Ground-state bootstrap of a double well coupled to a harmonic mode

On the whole of ℝ², with ħ = 1, H = 0.25p_x² + 0.5p_y² + V and
  V = 0.5(x² − 3)² + y² + x²y².
Bound the ground energy E₀ on both sides.

Bounds, including derived ones, are rounded outwards (lower ones down, upper ones up). Widths, growth factors and percentages come from the printed numbers.

Expanded, V = 0.5x⁴ + x²y² − 3x² + y² + 4.5. The ground state is invariant under y → −y and x → −x. The partial derivatives of V are
  V_x = 2x³ + 2xy² − 6x
  V_y = 2x²y + 2y
Stationarity, ⟨[H, O]⟩ = 0, gives
  O = xp_x: ⟨p_x²⟩ = 4⟨x⁴⟩ + 4⟨x²y²⟩ − 12⟨x²⟩
  O = yp_y: ⟨p_y²⟩ = 2⟨x²y²⟩ + 2⟨y²⟩
So E₀ = ⟨ε⟩, with ε = 1.5x⁴ + 3x²y² − 6x² + 2y² + 4.5.

Every state has ⟨O†O⟩ ≥ 0, and the ground state also has ⟨O†[H, O]⟩ ≥ 0, as O cannot lower its energy. For O = ∂_x + W, with a polynomial W, these are ⟨P⟩ ≥ 0 and ⟨N⟩ ≥ 0, where
  P = 2xV_x + W² − W_x, N = ½V_xx − 2WV_x + 0.25W_x² + 0.5W_y², and likewise in the other variables, with their own ⟨p²⟩ from above as the first term of P.

From below:
  O = ∂_x + 0.2x: P₁ = 4x⁴ + 4x²y² − 11.96x² − 0.2
  O = ∂_y + 1.4y: P₂ = 2x²y² + 3.96y² − 1.4
  ε − 0.25P₁ − 0.5P₂ = 0.5x⁴ + x²y² − 3.01x² + 0.02y² + 5.25
This equals 0.66 + 0.02y² + x²y² + vᵀGv, where the positive pivots of G's Gaussian elimination show that it is a sum of squares:
  v = (x², 1), G = [0.5, −1.505; −1.505, 4.59], pivots ≈ 0.50, 0.060
Hence E₀ ≥ 0.66.

From above:
  O = ∂_x + 0.9x: N₃ = −3.6x⁴ − 3.6x²y² + 13.8x² + y² − 2.7975
  O = ∂_y + 2y: N₄ = −8x²y² + x² − 8y² + 3
  −ε − 0.42N₃ − 0.31N₄ = 0.012x⁴ + 0.992x²y² − 0.106x² + 0.06y² − 4.25505
This equals −4.55 + 0.06y² + 0.992x²y² + vᵀGv:
  v = (x², 1), G = [0.012, −0.053; −0.053, 0.29495], pivots ≈ 0.012, 0.061
Hence E₀ ≤ 4.55.

Give weight 1 to x and y and weight 2 to each momentum. Both conditions, for all O up to a total weight, and stationarity, for products of two such O, form a semidefinite program in the moments. Its least and greatest ⟨H⟩ bound E₀, and its duals are checked exactly. The width between the bounds is relative to the zero-point energy, E₀ − min V ≈ 2.52.

constraints | free moments | lower | upper | width | seconds
⟨V⟩ with position moments only | 5 | 0 | none | — | 0.06
weight 2, without ⟨O†[H, O]⟩ ≥ 0 | 5 | 0.72 | none | — | 0.08
weight 2 (8 operators) | 5 | 0.72 | 4.29 | 1.4 | 0.1
weight 3 (16 operators) | 10 | 2.41 | 4.08 | 0.66 | 0.1
weight 4 (30 operators) | 16 | 2.5204 | 2.70 | 0.071 | 0.2
weight 5 (50 operators) | 25 | 2.52301 | 2.5331 | 0.0040 | 0.5
weight 6 (80 operators) | 35 | 2.523603 | 2.5250 | 5.5×10⁻⁴ | 1
weight 7 (120 operators) | 49 | 2.52365715 | 2.5249 | 4.9×10⁻⁴ | 4
weight 8 (175 operators) | 64 | 2.52365751 | 2.5236657 | 3.3×10⁻⁶ | 16

Trial states give E₀ ≤ 2.535 (Hartree product) and E₀ ≤ 2.52365759 (44 oscillator states a variable). The bootstrap's upper bound passes the first at weight 5.

With constraints left out at weight 5, each bound's distance from the opposite end of the best interval, [2.52365751, 2.52365759], grows by the factor in brackets:

restriction | lower | upper
no product of two momenta | 2.5139 (×15) | 2.70 (×19)
⟨O†O⟩ only without momenta | 2.5224 (×1.9) | 2.624 (×11)
⟨O†[H, O]⟩ ≥ 0 only to weight 4, stationarity kept | 2.5204 (×5.0) | 2.70 (×19)
no O of weight 5 acts on x | 2.5205 (×4.9) | 2.70 (×19)
no O of weight 5 acts on y | 2.5213 (×3.6) | 2.597 (×7.8)

The same constraints bound other means. The further columns are uncertified.

mean of | certified at weight 5 | a loose optimum at weight 2, without ⟨O†[H, O]⟩ ≥ 0 | Hartree product state
x² | [2.563, 2.579] | 3.01 | 2.58
y² | [0.19121, 0.19202] | 0.35 | 0.19
x²y² | [0.4680, 0.4707] | 0 within 10⁻⁴ | 0.48
x⁴ | [7.748, 7.803] | 9.04 | 7.78
p_x² | [2.099, 2.146] | 0.083 | 2.14

The covariance of x² and y² is in [−0.0273, −0.0193], so they are anticorrelated. A Gaussian with variances 0.11 and 0.19, centred at (1.6, 0), gives E₀ ≤ 2.5532, above the best upper bound by 1.2% of the zero-point energy. The harmonic approximation min V + ½Σω, with min V ≈ 0 and ω ≈ 2.45, 2.83, gives 2.64, which is provably too high.